A strict-correlation bound on the ground state of five electrons hopping on 8 sites of a face-centred cubic lattice

A finite lattice model has five spin-½ electrons, at most two per site. With coordinates in units of 1/√2, the sites are A (0,0,0), B (2,0,0), C (1,1,0), D (1,0,1), E (0,1,1), F (2,1,1), G (1,2,1), H (0,0,2). The Coulomb pair energy 60/r is rounded to w = 60, 42, 35, 30 at squared distances r² = 1, 2, 3, 4. A pair on one site has w = 90. An attraction −w to each of C, E and F (−90 on the site itself) gives the rounded site energies v = A −155, B −155, C −210, D −180, E −192, F −192, G −180, H −130. With n_i counting the particles on site i, the Hamiltonian is Ĥ = T + Σ v_i n_i + W, where W is the total repulsion and T hops with amplitude −t = −20 along the bonds AC, AD, AE, BC, BD, BF, CD, CE, CF, CG, DE, DF, DH, EG, EH, FG. E₀ is its lowest eigenvalue.

Bounds are rounded outwards (lower ones down, upper ones up). Gaps come from the printed numbers.

The pair energies are
   A  B  C  D  E  F  G  H
A 90 42 60 60 60 35 35 42
B    90 60 60 35 60 35 30
C       90 60 60 60 60 35
D          90 60 60 42 60
E             90 42 60 60
F                90 60 35
G                   90 35
H                      90

Upper bounds. Without hopping, a best configuration (list of occupied sites) is ABEFG, with repulsion 42 + 60 + 35 + 35 + 35 + 60 + 35 + 42 + 60 + 60 = 464 and site energy −874, so E₀ ≤ −410. A trial vector from diagonalizing 1568 states of least |S_z| gives E₀ ≤ −603.19, with ⟨n⟩ = A 0.47, B 0.67, C 0.51, D 0.42, E 0.83, F 0.84, G 0.86, H 0.40. Gaps are relative to the 193.19 that hopping gains.

Lower bounds. For any potential u, Ĥ = (T + Σ (v_i + u_i) n_i) + (W − Σ u_i n_i). The first part describes free fermions, and is at least the sum of its lowest filled levels, which are rounded down here. The second is classical, and is at least its minimum over the 504 configurations.
1. Take u = 0. The filled levels sum to −2·274.64 − 2·203.44 − 188.79 = −1144.95. The classical minimum is 409, at ABFGH. So E₀ ≥ −735.95 (gap 69%).
2. Take u = −v, which leaves bare hopping. The filled levels sum to −2·87.27 − 2·25.26 − 12.37 = −237.43. The classical minimum is 464 − 874 = −410, at ABEFG (tied with ACFGH). So E₀ ≥ −647.43 (gap 23%).
3. Take the mean field of the trial occupations, Σ_{j≠i} w_ij ⟨n_j⟩ + 45⟨n_i⟩, rounded and shifted: u = (21, 17, 72, 68, 46, 41, 31, 0). The filled levels sum to −2·224.51 − 2·167.32 − 152.81 = −936.47. The classical minimum is 477 − 188 = 289, at BCDGH. So E₀ ≥ −647.47 (gap 23%).
4. Maximize over u, which is Kohn–Sham theory with the strictly correlated functional, and round: u = (19, 19, 69, 69, 57, 51, 37, 0). The filled levels sum to −2·221.16 − 2·161.29 − 148.48 = −913.38. The classical minimum is 464 − 183 = 281, at ABEFG (tied with ACFGH, ADEFG, BCDEG, BCEFH, BDEFG, CDEFG and CDFGH). So E₀ ≥ −632.38 (gap 15%).

Before u is rounded, mixtures of the free ground states and of the classical minima share one density, A 0.53, B 0.72, C 0.54, D 0.39, E 0.81, F 0.83, G 0.84, H 0.35 (uncertified; rounding makes them total 5.01). The determinant of the filled levels is itself a trial state, with energy at most −597.0. The gap of 29.19 has two sources: the trial vector lies 4.65 above step 4's sum of levels and 24.54 above its classical minimum. Eight of the vector's likeliest configurations are
configuration | repulsion W | Σu | W − Σu above its minimum | probability
ABEFG | 464 | 183 | 0 | 0.047
BDEFG | 514 | 233 | 0 | 0.031
BEFGH | 452 | 164 | 7 | 0.030
BEEFG | 519 | 221 | 17 | 0.029
ABFGH | 409 | 126 | 2 | 0.024
ACEFG | 532 | 233 | 18 | 0.022
BCEGH | 470 | 182 | 7 | 0.019
ABCEG | 507 | 201 | 25 | 0.019

Changing the hopping, with u optimized anew and each gap relative to that hopping's gain:
t | E₀ ≥, with u = 0 | E₀ ≥, best u | E₀ ≤ | gap
1 | −588.0 | −419.07 | −411.28 | 609%
3 | −594.2 | −439.27 | −421.79 | 148%
10 | −639.4 | −517.04 | −490.57 | 33%
20 | −736.0 | −632.38 | −603.19 | 15%
30 | −847.1 | −749.51 | −719.07 | 9.8%
100 | −1664.5 | −1577.85 | −1544.51 | 2.9%